Thermal magnetization of the spin-½ anisotropic XY ferromagnet in a field on the Lieb lattice at T = 8

The infinite Lieb lattice has sites A, B and C in each cell (x,y). The bonds are A–B, A–B(−1,0), A–C, A–C(0,−1) and their translates, where a bare letter means cell 0. Each site has Pauli matrices X, Y, Z, and H is the sum of −2 XᵢXⱼ − YᵢYⱼ over bonds and −2 Zᵢ over sites. Bound ⟨Z₁⟩, where spin 1 is on A, in any equilibrium state at temperature T = 8 that has all of H's symmetries.

Bounds are rounded outwards (lower ones down, upper ones up), unless marked "about". Gaps come from the printed numbers.

In equilibrium no local operator a can lower the free energy, which gives the energy–entropy balance ⟨a†[H,a]⟩/T ≥ ⟨a†a⟩ ln(⟨a†a⟩/⟨aa†⟩). The right side is convex, and so at least its tangent (1 + t)⟨a†a⟩ − c⟨aa†⟩ whenever c ≥ eᵗ.

Number the nearby sites 2 = B, 3 = B(−1,0), 4 = C, 5 = C(0,−1), 6 = A(1,0). Then [H, X₁] = 2iZ₁Y₂ + 2iZ₁Y₃ + 2iZ₁Y₄ + 2iZ₁Y₅ − 4iY₁ and [H, Z₁] = 4iY₁X₂ − 2iX₁Y₂ + 4iY₁X₃ − 2iX₁Y₃ + 4iY₁X₄ − 2iX₁Y₄ + 4iY₁X₅ − 2iX₁Y₅, and so on. Symmetry, with complex conjugation, reduces the averages needed below to m₁ = ⟨Z₁⟩, m₂ = ⟨X₁X₂⟩, m₃ = ⟨Y₁Y₂⟩, m₄ = ⟨Z₁Z₂⟩, m₅ = ⟨Y₁Y₆⟩, m₆ = ⟨X₁X₆⟩, m₇ = ⟨Y₂Y₃⟩, m₈ = ⟨Y₂Y₄⟩, m₉ = ⟨X₂X₃⟩, m₁₀ = ⟨X₂X₄⟩ and m₁₁ = ⟨Z₂⟩. Each inequality is scaled to whole numbers.

For a lower bound:
a = X₁ + iY₁ has ⟨a†a⟩ = 2 − 2m₁, ⟨aa†⟩ = 2 + 2m₁ and ⟨a†[H,a]⟩ = −8 + 8m₁ + 16m₂ + 8m₃, and with t = 1/8, c = 17/15 gives −59 + 331m₁ + 120m₂ + 60m₃ ≥ 0.
a = X₂ − X₁ − iY₁Z₂ + iZ₁Y₂ has ⟨a†a⟩ = 4 − 4m₂ − 4m₃ − 4m₄, ⟨aa†⟩ = 4 − 4m₂ + 4m₃ + 4m₄ and ⟨a†[H,a]⟩ = −8 + 40m₂ + 24m₃ + 8m₄ − 4m₅ − 8m₆ − 4m₇ − 8m₈ − 8m₉ − 16m₁₀, and with t = −1/8, c = 23/26 gives −25 + 129m₂ + 261m₃ + 209m₄ − 13m₅ − 26m₆ − 13m₇ − 26m₈ − 26m₉ − 52m₁₀ ≥ 0.
a = −iY₂ − X₁Z₂ has ⟨a†a⟩ = 2 + 2m₂, ⟨aa†⟩ = 2 − 2m₂ and ⟨a†[H,a]⟩ = 8 + 4m₁ + 16m₂ + 8m₃ + 8m₆ + 4m₁₁, and with t = 1, c = 11/4 gives 5 + m₁ − 15m₂ + 2m₃ + 2m₆ + m₁₁ ≥ 0.
a = −iY₂ − X₁Z₂ − iY₁ − Z₁X₂ has ⟨a†a⟩ = 4 + 4m₂ + 4m₃ − 4m₄, ⟨aa†⟩ = 4 − 4m₂ + 4m₃ + 4m₄ and ⟨a†[H,a]⟩ = 16 + 48m₂ + 32m₃ − 16m₄ + 4m₅ + 8m₆ + 4m₇ + 8m₈ + 8m₉ + 16m₁₀, and with t = 1, c = 11/4 gives 10 − 26m₂ + 14m₃ + 34m₄ + m₅ + 2m₆ + m₇ + 2m₈ + 2m₉ + 4m₁₀ ≥ 0.
a = Z₂ + iX₁Y₂ − iY₁X₂ − Z₁ has ⟨a†a⟩ = 4 + 4m₂ + 4m₃ − 4m₄, ⟨aa†⟩ = 4 − 4m₂ − 4m₃ − 4m₄ and ⟨a†[H,a]⟩ = 24 + 56m₂ + 40m₃ − 24m₄ + 4m₅ + 8m₆ + 4m₇ + 8m₈ + 8m₉ + 16m₁₀, and with t = 3/2, c = 9/2 gives 22 − 42m₂ − 46m₃ − 22m₄ + m₅ + 2m₆ + m₇ + 2m₈ + 2m₉ + 4m₁₀ ≥ 0.
Added with weights 16, 4, 24, 5, 46, these make 138 + 5320m₁ + 14m₂ + 6m₃ − 6m₄ − m₅ + 46m₆ − m₇ − 2m₈ − 2m₉ − 4m₁₀ + 24m₁₁ ≥ 0. As no m exceeds 1 in size, m₁ ≥ −61/1330, about −0.046.

For an upper bound:
a = X₁ − iY₁ has ⟨a†a⟩ = 2 + 2m₁, ⟨aa†⟩ = 2 − 2m₁ and ⟨a†[H,a]⟩ = 8 + 8m₁ + 16m₂ + 8m₃, and with t = 3/2, c = 9/2 gives 5 − 13m₁ + 2m₂ + m₃ ≥ 0.
As no m exceeds 1 in size, m₁ ≤ 8/13, about 0.615.

Imposing this for every a on k connected sites, at 12 equally spaced t up to ±1.375, with stationarity and positive density matrices on k + 1 sites, is a semidefinite program. Gaps are relative to the last interval's midpoint, 0.218.
k | shapes of k sites | unknown averages | m₁ ≥ | m₁ ≤ | gap | time
1 | 2 | 5 | −0.278 | 0.525 | 368% | 0.1 s
2 | 1 | 29 | 0.057 | 0.364 | 141% | 0.2 s
3 | 3 | 125 | 0.118 | 0.317 | 91% | 5 s

At k = 3, the range is [−1.000, 1.000] without the balance inequalities, [0.102, 0.573] with only the negative t, [0.111, 0.318] with only the positive t, and [0.102, 0.322] with four t up to ±1.125. Leaving out stationarity gives [0.102, 0.332]. At other temperatures, with the t spaced to suit, it is [0.054, 0.071] at T = 32, [0.091, 0.151] at T = 16, [0.052, 0.557] at T = 4 and [−0.085, 0.713] at T = 2.